A moment bootstrap for the t–J model on a two-dimensional net with four-rings, 10-rings and four sites per cell at n = 3/4

Spin-½ electrons move on an infinite two-dimensional lattice with sites A, B, C and D in each cell, and the operators c are projected so that no site is doubly occupied. Each cell's bonds, with the far end's cell offset in brackets, are of three types:
  α: A–D, C–B(1,1)
  β: B–C, D–A(1,0)
  γ: C–D, B–A(1,0)
Each site has three bonds.

  H = Σ_bonds [−t T_ij + J(S_i·S_j − (1/4) n_i n_j)],

with T_ij = Σ_σ (c†_iσ c_jσ + h.c.), n_i = n_i↑ + n_i↓ and S_i the spin at i. Here t = 1 and J = 0.5. There are n = 3/4 electrons per site, or 3 per cell, and e is the ground-state energy per site. Which families of operators raise the lower bound on e most?

Bounds on e are rounded outwards (lower ones down, upper ones up), and a tiny safety margin can shift even round values. Gaps and percentages come from the rounded bounds.

For any operators O_a, the matrix ⟨O_a† O_b⟩ is positive semidefinite. The expectation values (moments) of a ground state averaged over the symmetries of H obey this. So the least energy of all symmetric moments that do, and that have the given density, is a lower bound, which a sum of squares certifies. Sites are named by position, so B10 is site B of cell (1,0). The equation of motion
  [c↑(A10), H] = −[c↑(B00) + c↑(D00) + c↑(D10)] − 0.125 [n(B00) + n(D00) + n(D10)] c↑(A10) + 0.25([S(B00) + S(D00) + S(D10)]·σ c(A10))↑ + 0.5 n(A10) [c↑(B00) + c↑(D00) + c↑(D10)] − (S(A10)·σ [c(B00) + c(D00) + c(D10)])↑
suggests which O to try, with σ the Pauli matrices.

Positive density matrices on single bonds, kept throughout, give e ≥ −1.1251. At that optimum the amplitudes g = ⟨c†_i↑ c_j↑⟩ around a site have Σg² = 3 × 0.125² ≈ 0.047, within Pauli's limit ⟨n↑⟩(1 − ⟨n↑⟩) = 0.375 × 0.625 ≈ 0.234. Operators are taken from windows: those of radius 0 to 4, counted in bonds, around the site A00 hold 1, 4, 9, 17 and 30 sites. Taking as O every c_i and c†_i in the largest window gains nothing at this precision. That optimum has Σg² = 3 × 0.125² ≈ 0.047. The site is empty, spin up or spin down with probabilities 0.250, 0.375 and 0.375, and Cauchy–Schwarz limits Σg² to 0.250 × 0.375 ≈ 0.094.

Upper bounds come from trial states. Uncorrelated sites, filled at random, have energy −27/256. A Fermi sea with one fixed spin direction on each site in a doubled cell (a net spin of 0.25 per site, densities that differ by up to 0.46 on equivalent sites) gives e ≤ −0.5789. Separate strips holding 17/18 of the bonds, in matrix-product states of bond dimension 120, give e ≤ −0.7372. A gap is the distance from a lower bound to −0.7372, relative to the energy −27/256 + 0.7372 ≈ 0.6317 gained over the uncorrelated sites.

Each round now tries every remaining family and keeps the best. One-site operators fill the window of radius 3, and the others that of radius 2, which has 9 bonds. Here a pair i, j is a bond; l is two bonds from i; ñ_i = n_i − 2/3. Adjoints and all spin components are included. The 5-site ρ is the density matrix of the sites A00 B00 C00 D00 A10. A ground state also has ⟨[H, O]⟩ = 0, which is tried for number-conserving O of low degree whose equation needs no new moments. Each entry is the rise of the rounded lower bound, in percent of the distance 0.3879 from −1.1251 to the upper bound, and 0 stands for anything under 0.05.
family | new moments at first | round 1 | round 2 | round 3
{n_i, S_i, c†_i c_j} | 264 | 29.2 | 2.9 | 0.9
c_i c_j | 42 | 0 | 0 | 0
ñ_i c_j | 227 | 1.9 | 0.1 | 1.1
S_i c_j | 292 | 64.3 | 3.9 | kept
S_i S_j | 57 | 13.3 | 0 | 0
c†_i c_l | 125 | 0 | 0 | 0
c_i c_l | 78 | 0 | 0 | 0
S_i c_l | 437 | 0 | 0.5 | 2.4
5-site ρ | 528 | 65.6 | kept | kept
⟨[H, O]⟩ = 0 | 0 | no equations | 0.1 | 0.1
Once S_i c_j is in, the gain from S_i c_l grows from 0.5% to 2.4%. Once S_i c_j is in, the gain from ñ_i c_j grows from 0.1% to 1.1%. Most of what S_i c_j offered in round 1 is also supplied by 5-site ρ. Most of what {n_i, S_i, c†_i c_j} offered in round 1 is also supplied by 5-site ρ.

In the ladder each row adds to those above it. The last columns are some uncertified means at one optimum. Sums and limits use their unrounded values.
added | moments | largest matrix | seconds for this solve alone | lower bound | gap | S_i·S_j on α | T_ij on β | S_i·S_j on β | T_ij on γ | S_i·S_j on γ | Σg² | its Cauchy–Schwarz limit
bonds only | 10 | 2 | <0.1 | −1.1251 | 61% | −0.375 | 0.500 | −0.375 | 0.500 | −0.375 | 0.047 | 0.094
c_i | 84 | 30 | <0.1 | −1.1251 | 61% | −0.375 | 0.500 | −0.375 | 0.500 | −0.375 | 0.047 | 0.094
5-site ρ | 612 | 30 | 0.6 | −0.8705 | 21% | −0.273 | 0.396 | −0.141 | 0.396 | −0.141 | 0.034 | 0.094
S_i c_j | 858 | 48 | 1 | −0.8552 | 19% | −0.234 | 0.385 | −0.187 | 0.377 | −0.173 | 0.031 | 0.094
S_i c_l | 1463 | 70 | 2 | −0.8460 | 17% | −0.220 | 0.377 | −0.183 | 0.376 | −0.180 | 0.030 | 0.094
A spin with three neighbours has Σ_j S_i·S_j ≥ −1.25. In the row 'c_i', a site holds a spin with probability 0.750, which allows −0.938, yet the sum is −1.125. The later rows respect this to 0.01.

From the bound −0.8460 after round 3, leaving out c_i costs 0.0234; S_i c_j costs 0.0224; 5-site ρ costs 0.0106; S_i c_l costs 0.0092.

The gap 0.1088 of the best bound splits among the terms of H by the difference of their uncertified means:
term | coefficient per site | mean in the bound | in the best trial state | part of the gap
T_ij on α bonds | −0.5 | 0.451 | 0.344 | 0.054
S_i·S_j on α bonds | 0.25 | −0.220 | −0.043 | 0.044
T_ij on β bonds | −0.5 | 0.377 | 0.335 | 0.021
S_i·S_j on β bonds | 0.25 | −0.183 | −0.222 | −0.010
T_ij on γ bonds | −0.5 | 0.376 | 0.349 | 0.014
S_i·S_j on γ bonds | 0.25 | −0.180 | −0.228 | −0.012
Three smaller terms, not listed, make up −0.002.

Result: −0.8460 ≤ e ≤ −0.7372, a gap of 17%. The best mean-field energy found, −0.5789, is too high by 0.1583 to 0.2671.